Density-matrix conditions for a 10-site piece of the triangular lattice in the attractive Hubbard model

The sites, with one orbital each, lie on a triangular grid:

 1   2       3   4
   5   6   7   8   9
        10

The 15 nearest-neighbour bonds are 1–2, 3–4, 5–6–7–8–9, 1–5, 2–5, 2–6, 3–7, 3–8, 4–8, 4–9, 6–10 and 7–10. The Hamiltonian is H = −Σ tᵢⱼhᵢⱼ + U Σ nᵢ↑nᵢ↓, where hᵢⱼ = Σσ (c†ᵢσ cⱼσ + h.c.) hops along a bond. The hopping tᵢⱼ is 1.5 on 2–6 and 5–6, and 1 on the other bonds, with U = −4.

We bound E₀, the lowest energy of this finite lattice model with five electrons and any spin, by minimizing ⟨H⟩ under conditions that every two-electron density matrix obeys. The dual solutions are verified in interval arithmetic.

Bounds are rounded outwards (lower ones down, upper ones up). Gaps, gains and their percentages come from the printed numbers, and those marked ≤ are rounded up.

The one-electron levels are −3.496, −2.847, −1.310, −0.164, 0.407, 0.711, 1, 1.535, 1.741 and 2.423, so five free electrons leave an open shell, with one in the orbital at −1.310. The best determinant found gives E₀ ≤ −16.587 and a Lanczos vector of spin 1/2 over 5400 determinants gives E₀ ≤ −17.480, a correlation energy of 0.893.

Averaged over spin rotations and the symmetry (2↔5), the one- and two-electron density matrices have 1883 distinct entries, which fix ⟨H⟩ and are tied by ⟨Σnᵢ⟩ = 5 and ⟨c†c(Σnᵢ − 5)⟩ = 0. Condition D asks for ⟨A†A⟩ ≥ 0 for every combination A of products cc, which gives blocks of 55 singlet and 45 triplet pairs. Alone, it lets all 10 electron pairs take the ground state of two electrons with the one-body terms divided by 4. That energy is at least −4.3267 for a singlet and −1.5857 for a triplet, so E₀ ≥ 10×(−4.3267) = −43.2670. This puts 3.17 electrons in one orbital.

Q does the same for c†c†, and G for c†c less a constant, with 100 charge and 100 spin operators. T1 and T2 ask for ⟨A†A + AA†⟩ ≥ 0 with A made of ccc or of c†cc, in which three-electron terms cancel. Here their terms lie on at most two sites or on one of the 21 connected triples. Symmetry splits the blocks further.

conditions | largest block | seconds | E₀ ≥ | gap/correlation energy
DQ | 46 | 2.3 | −42.586 | 2811%
DG | 82 | 5.3 | −18.112 | 71%
DQG | 82 | 6.3 | −18.090 | 68%
DQG + T1 | 107 | 7.9 | −18.090 | 68%
DQG + T2 terms within a bond | 84 | 6.0 | −18.090 | 68%
DQG + T2 terms on any two sites | 228 | 8.0 | −18.005 | 59%
DQG + T1 + T2 | 330 | 19 | −17.932 | 51%

The optima found violate the missing conditions by these lowest eigenvalues, for A with a unit vector of coefficients over distinct products of spin orbitals.

optimum | Q (singlet, triplet) | G (charge, spin) | T1 (spin ½, 3/2) | T2 (spin ½, 3/2)
D | −1.0, −1.0 | −2.4, −4.8 | −1.4, −1.3 | −4.7, −4.8
DQ | imposed | −1.3, −1.9 | −0.20, −0.11 | −1.9, −1.9
DG | −0.078, −0.0069 | imposed | −0.017, ≥ 0 | −0.039, −0.0089
DQG | imposed | imposed | −0.00068, ≥ 0 | −0.027, −0.011
DQG + T1 | imposed | imposed | imposed | −0.027, −0.011

A most violated T2 operator at the DQG optimum has 0.2%, 71.2% and 28.6% of its weight on one, two and three sites. Of the 0.158 that T1 and T2 gain together, T1 alone brings 0% and T2 within bonds 0%. Taking one block out of DQG lowers its unrounded bound by 23.691 for G's spin block, 0.080 for D's triplets, 0.080 for G's charge block, 0.063 for D's singlets and 0.021 for Q's singlets, and by under 0.001 for Q's triplets. Some of the uncertified optimal moments compare with the symmetry-averaged trial state's as follows.

moment | DQ | DQG | all five | trial state
⟨n₁⟩ | 0.419 | 0.266 | 0.291 | 0.246
⟨n₂⟩ | 0.657 | 0.559 | 0.555 | 0.569
⟨n₃⟩ | 0.377 | 0.410 | 0.413 | 0.392
⟨n₄⟩ | 0.434 | 0.528 | 0.520 | 0.524
⟨n₆⟩ | 0.814 | 0.739 | 0.740 | 0.771
⟨n₁↑n₁↓⟩ | 0.806 | 0.074 | 0.083 | 0.036
⟨n₂↑n₂↓⟩ | 1.237 | 0.156 | 0.151 | 0.137
⟨n₃↑n₃↓⟩ | 0.721 | 0.110 | 0.109 | 0.081
⟨n₄↑n₄↓⟩ | 0.832 | 0.160 | 0.156 | 0.126
⟨n₆↑n₆↓⟩ | 1.520 | 0.225 | 0.218 | 0.204
⟨h₁₂⟩ | 0.271 | 0.610 | 0.619 | 0.648
⟨h₂₅⟩ | 0.382 | 0.978 | 0.972 | 1.045
⟨h₂₆⟩ | 0.494 | 0.976 | 0.977 | 0.987
⟨h₃₄⟩ | 0.196 | 0.679 | 0.667 | 0.695
⟨h₃₇⟩ | 0.188 | 0.628 | 0.639 | 0.691
⟨S₁·S₂⟩ | −0.023 | −0.032 | −0.033 | −0.031
⟨S₂·S₅⟩ | −0.033 | −0.068 | −0.067 | −0.072
⟨S₂·S₆⟩ | −0.057 | −0.069 | −0.071 | −0.070
⟨S₃·S₄⟩ | −0.016 | −0.037 | −0.037 | −0.037
natural occupation 2 | 0.738 | 1.783 | 1.752 | 1.872
natural occupation 3 | 0.612 | 0.841 | 0.844 | 0.966
natural occupation 4 | 0.465 | 0.134 | 0.149 | 0.055

As the electron number N varies, the first three rungs give these lower bounds.

N | best determinant | trial spin | E₀ ≤ | DQ | DG | DQG | last gap/correlation energy
2 | −7.84116 | 0 | −8.19568 | −8.19569 | −8.19569 | −8.19569 | ≤0.01%
3 | −10.873 | 1/2 | −11.262 | −15.537 | −11.668 | −11.623 | 93%
4 | −14.673 | 0 | −15.478 | −26.963 | −15.502 | −15.501 | 2.9%
5 | −16.587 | 1/2 | −17.480 | −42.586 | −18.112 | −18.090 | 68%
6 | −19.342 | 0 | −20.634 | −62.307 | −20.866 | −20.828 | 15%
7 | −20.667 | 1/2 | −21.922 | −86.057 | −23.079 | −22.992 | 85%